Gap of an XYZ ferromagnet at its factorizing field on the diamond lattice

Spins ½ sit on the diamond lattice (each site has 4 neighbours). H sums a term h over the bonds: P + (1/2)Q, where P projects on |↑↑⟩ − 2|↓↓⟩ and Q on the singlet. Bound the least nonzero level Δ in the limit of large tori.

All bounds are rounded outwards (lower ones down, upper ones up). The percentage width comes from the printed bounds.

In Pauli matrices, h = 3/8 − (13/40)XX′ + (3/40)YY′ + (1/8)ZZ′ − (3/20)(Z + Z′). The two uniform products of |↑⟩ ± (√2/2)|↓⟩ have zero energy, and overlap by 1/3 per site.

Upper bounds. Call one ground state's spin 0 and the orthogonal spin 1. Then h gives 01 the energy 13/20 and 11 the energy 1/5, with amplitude 3/20 for 01 ↔ 10 and −√2/5 for 01 ↔ 11. Waves of a few flips become orthogonal to both ground states on large tori. One flip spread evenly over all sites costs 4 × 4/5 = 16/5. The normalized uniform waves of one flip and two on bonds have the matrix [[16/5,−4/5], [−4/5,41/10]], whose lowest level gives Δ ≤ 2.74. The best one-flip Bloch wave found gives Δ ≤ 2.01. Allowing up to 4 moves away from one flip gains nothing in the first 3 digits.

Lower bounds come from H² ≥ γH. In H², products of disjoint bonds are ≥ 0, and adjacent ones obey {h,h′} ≥ −c(h + h′), with c set by the worse parity sector of three spins:
on ↓↑↑, ↑↓↑, ↑↑↓, ↓↓↓: h + h′ = [[9,−5,0,−8], [−5,10,−5,0], [0,−5,9,−8], [−8,0,−8,32]]/20, {h,h′} = [[40,−45,89,−168], [−45,50,−45,80], [89,−45,40,−168], [−168,80,−168,512]]/400, c = 49/180
Also (1/2)h ≤ h² ≤ h. So each bond is left with γ = 1/2 − 6 × 49/180 ≈ −1.1, which proves nothing.

Knabe's argument squares the star of bonds at each site, which counts each adjacent pair once and each h² twice. The star of 4 has gap ≥ 0.541 (a root of 400x⁴ − 2760x³ + 6257x² − 5346x + 1464). Then each bond is left with γ = 0.541 + 0.541 − 1, and Δ ≥ 0.082.
The hexagons of bonds have gap ≥ 0.693. Square each instead, with weight 1/2 so that no product is overcounted, correct the count of h², and pay c for the adjacent pairs left over. Then each bond is left with γ = 3 × 0.693 − 2, and Δ ≥ 0.079.

A semidefinite program instead splits H² − γH, sharing out its nearby products and each P and Q among clusters so that every cluster's operator is ≥ 0:
clusters added | shapes so far | unknown weights | Δ ≥ | seconds
three connected sites | 1 | 2 | fails (≈ −0.91) | 0.01
a site with its neighbours and all their mutual bonds | 2 | 5 | 0.377 | 0.02
loops of 6 sites | 3 | 10 | 1.55 | 0.05
all connected sets of 4 | 6 | 25 | 1.55 | 0.08
all connected sets of 5 | 12 | 87 | 1.55 | 0.2
Without the products of disjoint bonds, the last row would give 0.377.

So 1.55 ≤ Δ ≤ 2.01, a width of 23% of the upper bound.